17 + 8 unequal charges on the sphere S² with the Coulomb repulsion 1/r

25 classical particles lie on the unit sphere in ℝ³: 17 of kind A with charge q = 1 and 8 of kind B with charge q = 10. A pair at chord distance r has the energy qq′ times 1/r. Enclose the lowest total energy E₀.

Bounds are rounded outwards (lower ones down, upper ones up). Unless stated otherwise, gaps come from the printed bounds, and shares of the gap are rounded so that they add up.

With t = x·y = 1 − r²/2, two unit charges have f(t) = 1/(2 − 2t)^(1/2). The zonal polynomials of S² are P₁ = t, P₂ = (3t² − 1)/2, P₃ = (5t³ − 3t)/2, P₄ = (35t⁴ − 30t² + 3)/8, … By the addition theorem, Σ_ij z_i z_j P_k(t_ij) ≥ 0 for any weights z.

First take z = q. Then any h = Σ c_k P_k ≤ f with c₁, c₂, … ≥ 0 gives E₀ ≥ [9409c₀ − 817h(1)]/2, as Σq = 97 and Σq² = 817. That is the Delsarte–Yudin problem for M = 9409/817 ≈ 11.517 equal particles. If their low multipoles vanished, a particle's partners would have Σ t^j = M⟨t^j⟩ − 1, with the uniform average ⟨t^j⟩, that is −1, 2.8388, −1, 1.3033, −1, … The best h of degree m touches f at the nodes t of their Gauss or Radau rule, with weights w, and proves 408.5 Σ w f. The table uses the unrounded t and w.
m | t (w) | f(t) | lower bound
1 | −0.095 (10.52) | 0.6757 | 2902
2 | −1 (2.54), 0.193 (7.98) | 0.5000, 0.7872 | 3083
3 | −0.645 (4.87), 0.379 (5.65) | 0.5513, 0.8974 | 3166.8
4 | −1 (0.92), −0.465 (4.71), 0.430 (4.89) | 0.5000, 0.5842, 0.9366 | 3182.7

A single h touches f at the same t for all pairs, whatever their charges. Instead give pairs of the kinds a and b their own h_ab = c_ab + Σ G_k[a, b] P_k ≤ f. If the matrices G_k are positive semidefinite, each multipole term T_k = ½ Σ_ij q_i q_j G_k[a_i, a_j] P_k(t_ij) is nonnegative, and E is a constant plus Σ_pairs qq′(f − h_ab) + Σ T_k. A certificate of degree 4, checked in interval arithmetic, is
h_AA = 0.84239 + 0.6686 P₁ + 0.4734 P₂ + 0.3489 P₃ + 0.2017 P₄
h_AB = 0.84579 + 0.5732 P₁ + 0.3395 P₂ + 0.1717 P₃ + 0.0596 P₄
h_BB = 0.81919 + 0.4915 P₁ + 0.2435 P₂ + 0.0889 P₃ + 0.0177 P₄
The G_k pass an exact positivity test, with determinants 5.9×10⁻⁵, 1.3×10⁻⁵, 0.0015, 1.8×10⁻⁵. The constant is qq′c_ab for each pair, less ½q² Σ_k G_k[a, a] for each particle:
E₀ ≥ 136 × 0.84239 + 1360 × 0.84579 + 2800 × 0.81919 − 8.5 × 1.6926 − 400 × 0.8416 = 3207.54434.

Semidefinite programs give the best certificates. The middle columns are the dual optimum's nearest shell with at least 0.05 partners, as t (partners), and are uncertified.
degree | A around A | A around B | B around B | lower bound | seconds
1 | 0.066 (16) | −0.03 (17) | −0.135 (7) | 2906 | 0.08
2 | 0.419 (13.75) | 0.288 (12.35) | 0.129 (5.42) | 3090 | 0.1
4 | 0.773 (10.25) | 0.569 (5.82) | 0.31 (4) | 3208.0 | 0.2
6 | 0.86 (5.03) | 0.618 (6.1) | 0.293 (3.93) | 3221.7 | 0.3
8 | 0.89 (1.98) | 0.664 (6.31) | 0.29 (3.43) | 3228.46 | 0.3
13 | 0.895 (1.33) | 0.687 (5.85) | 0.306 (2.78) | 3231.17 | 0.6
22 | 0.894 (1.34) | 0.687 (5.84) | 0.306 (2.77) | 3231.17 | 1.2

The best of 800 numerical descents (point group C2) has its nearest pairs in these ranges (up to four in a row).
pairs | t (partners) | energy of all such pairs
A around A | 0.92 to 0.8 (2), 0.69 (0.12), 0.58 (0.24), 0.47 to 0.4 (1.18) | 118.07
A around B | 0.73 to 0.63 (5.25), 0.4 to 0.3 (2.25), 0.19 to 0.18 (0.75), 0.02 (0.25) | 1142.56
B around B | 0.33 to 0.25 (3), 0.05 to −0.01 (1), −0.4 to −0.42 (1), −0.6 to −0.61 (0.75) | 1971.67
So 3231.17 ≤ E₀ ≤ 3232.30. Relative to the correlation energy (the 1064 saved over random positions), the gap is 4.7% with a single h of degree 4, and with matrices 31% at degree 1, 13% at 2, 2.3% at 4, 1.0% at 6, 0.36% at 8, 0.11% at 13 and 0.11% at 22.

From unrounded values, the last gap comes from f − h on BB pairs (18%), f − h on AB pairs (17%), f − h on AA pairs (12%), T₈ (12%) and other terms, each no larger (41% in all). In the degree-22 certificate, the top eigenvectors of G₁, G₂, …, times the charges, weight a B 7.91, 6.13, 4.23, 2.39, 0.77, −0.51, −1.34, −1.65 times as much as an A, against the charge ratio 10.